Heat-bath dynamics of a binary source with two bits of memory

A doubly infinite stationary sequence of bits continues with a 1 after 00, 01, 10 and 11 with probabilities 1/3, 1/3, 1/2 and 3/4. At rate 1 each site is redrawn given all the others. Bound the generator's gap Δ in equilibrium.

All bounds are rounded outwards (lower ones down, upper ones up), and net rates are rounded down. The percentage width comes from the printed bounds, as does the percentage after “at least”, which is rounded down.

Minus the generator is H = Σhᵢ, with projectors hᵢ = 1 − (conditional average over site i). In each context, with a dot for that site, the odds of 0:1 are
8:3 in 00·00 01·01 10·10
4:3 in 00·01 10·00
16:3 in 00·10 01·00
8:9 in 00·11 11·00
32:9 in 01·10
16:27 in 01·11 11·10
2:3 in 10·01
4:9 in 10·11 11·01
8:81 in 11·11

Path coupling gives Δ ≥ κ if a one-site difference between two copies always heals faster, by κ, than it spreads. It spreads to a neighbour at the difference of that neighbour's two flip rates. The worst contexts, one for each net rate:
context | healing rate | spreading rates at offsets −2,−1,1,2 | net
0011·1110 | 1 | 120/323, 168/473, 252/1157, 720/1763 | −0.353
0111·1101 | 1 | 720/1763, 252/1157, 168/473, 60/143 | −0.401
0011·1100 | 1 | 120/323, 168/473, 168/473, 120/323 | −0.454
0011·1101 | 1 | 120/323, 168/473, 168/473, 60/143 | −0.502
1011·1101 | 1 | 60/143, 168/473, 168/473, 60/143 | −0.550
So it fails.

H² is H plus anticommutators, and only nearby ones can be negative. They obey {hᵢ,hⱼ} ≥ −c(hᵢ + hⱼ), with c the largest canonical correlation below 1 between the two sites, given the rest. The leading cases at each distance, one for each nonzero value:
context | joint weights | c²
00··00 | [[128,48], [48,9]] | 1152²/(176·57·176·57) = 576/43681
00··01 | [[64,48], [24,9]] | 576²/(112·33·88·57) = 288/16093
00··11 | [[64,72], [48,81]] | 1728²/(136·129·112·153) = 864/86989
01··10 | [[128,48], [48,81]] | 8064²/(176·129·176·129) = 28224/223729
01··11 | [[64,144], [24,243]] | 12096²/(208·267·88·387) = 42336/547261
10··01 | [[32,24], [24,9]] | 288²/(56·33·56·33) = 144/5929
11··11 | [[32,72], [72,729]] | 18144²/(104·801·104·801) = 63504/1338649
00·1·00 | [[128,24], [24,27]] | 2880²/(152·51·152·51) = 14400/104329
00·1·01 | [[64,24], [12,27]] | 1440²/(88·39·76·51) = 7200/46189
00·1·10 | [[256,72], [48,81]] | 17280²/(328·129·304·153) = 86400/569449
01·1·01 | [[128,48], [36,81]] | 8640²/(176·117·164·129) = 43200/252109
01·1·10 | [[512,144], [144,243]] | 103680²/(656·387·656·387) = 518400/3108169
10·1·01 | [[32,12], [12,27]] | 720²/(44·39·44·39) = 3600/20449
10·1·11 | [[64,108], [24,243]] | 12960²/(172·267·88·351) = 64800/547261
So c ≤ 168/473 and 60/143 at distances 1 and 2: H² ≥ (1 − 2Σc)H has coefficient −0.550 and fails.

The transfer matrix on 00, 01, 10, 11 is [[8,4,0,0], [0,0,8,4], [6,6,0,0], [0,0,3,9]]/12. From (x − 1)(72x³ − 30x² − 18x + 5) = 0 its top eigenvalue is 1, with left vector (9, 6, 6, 8) and right (1, 1, 1, 1). So P(000) = 6/29, P(001) = 3/29, P(010) = 4/29, P(011) = 2/29, P(100) = 3/29, P(101) = 3/29, P(110) = 2/29, P(111) = 6/29.

Upper bounds. A test function Σₓe^(ikx)uₓ gives Δ ≤ f/S, its Dirichlet form over its variance, per site. Below, [w] is 1 where the string w occurs and 0 elsewhere. For u = [0] at k = 0, f sums probability × rate × |change|² over one direction of each move that contributes: 00(1→0)00 1/29 × 8/11 × 1; 00(1→0)01 1/29 × 4/7 × 1; 00(1→0)10 1/116 × 16/19 × 1; 00(1→0)11 3/116 × 8/17 × 1; 10(1→0)00 1/29 × 4/7 × 1; 10(1→0)01 1/29 × 2/5 × 1; 10(1→0)10 1/116 × 8/11 × 1; 10(1→0)11 3/116 × 4/13 × 1; 01(1→0)00 1/116 × 16/19 × 1; 01(1→0)01 1/116 × 8/11 × 1; 01(1→0)10 3/232 × 32/41 × 1; 01(1→0)11 9/232 × 16/43 × 1; 11(1→0)00 3/116 × 8/17 × 1; 11(1→0)01 3/116 × 4/13 × 1; 11(1→0)10 9/232 × 16/43 × 1; 11(1→0)11 27/232 × 8/89 × 1. S is the Fourier sum of the covariances at all distances, and both come from unrounded values. The best few distinct bounds from each length of string, with k the best multiple of π/2 or π/3 for each u:
u | mean | covariance at distance 0, 1, … | k | S | f | Δ ≤
[0] | 15/29 | 210/841, 36/841, 65/841 | 0 | 0.671 | 0.195 | 0.291
[00] | 9/29 | 180/841, 93/841, 35/841 | 0 | 0.6672 | 0.3804 | 0.571
[11] | 8/29 | 168/841, 110/841, 133/1682 | 0 | 0.902 | 0.265 | 0.294
[010] | 4/29 | 100/841, −16/841, 68/2523 | π | 540/2291 | 0.1746 | 0.741
[111] | 6/29 | 138/841, 189/1682, 495/6728 | 0 | 0.784 | 0.260 | 0.332
[1111] | 9/58 | 441/3364, 621/6728, 0.0632, 0.0414 | 0 | 0.664 | 0.256 | 0.386
Optimizing u on 3, 4, 5, 7, 9 sites (4, 8, 16, 64, 256 parameters, 0.6 s) gives Δ ≤ 0.257, 0.256, 0.2546, 0.2542, 0.2540 at k = 0.

Lower bounds. Let εₘ be the least nonzero level of m consecutive terms with the worst fixed boundary. Terms more than 2 apart commute, so their products are ≥ 0, and ‖h‖ ≤ 1. Squaring the block and adding its translates, as Knabe did, then gives Δ ≥ (mεₘ − 2²)/(m − 2), which no length below makes positive. A semidefinite program also finds a γ for which H² − γH splits into positive m-term pieces and positive distant products, so Δ ≥ γ.
m | largest matrix | εₘ ≥ | that boundary | unknowns in the program | γ | seconds
3 | 8 | 0.5545 | 01…10 | 96 | 0.210 | 0.1
4 | 16 | 0.4624 | 01…10 | 448 | 0.227 | 0.2
5 | 32 | 0.4105 | 01…11 | 1920 | 0.238 | 2
6 | 64 | 0.3704 | 11…11 | 7936 | 0.2450 | 60
7 | 128 | 0.3412 | 11…11 | – | not run | 0.1
8 | 256 | 0.3214 | 11…11 | – | not run | 0.6

So 0.2450 ≤ Δ ≤ 0.2540, a width of 3.5% of the upper bound. The level ε₈ exceeds Δ by at least 26%.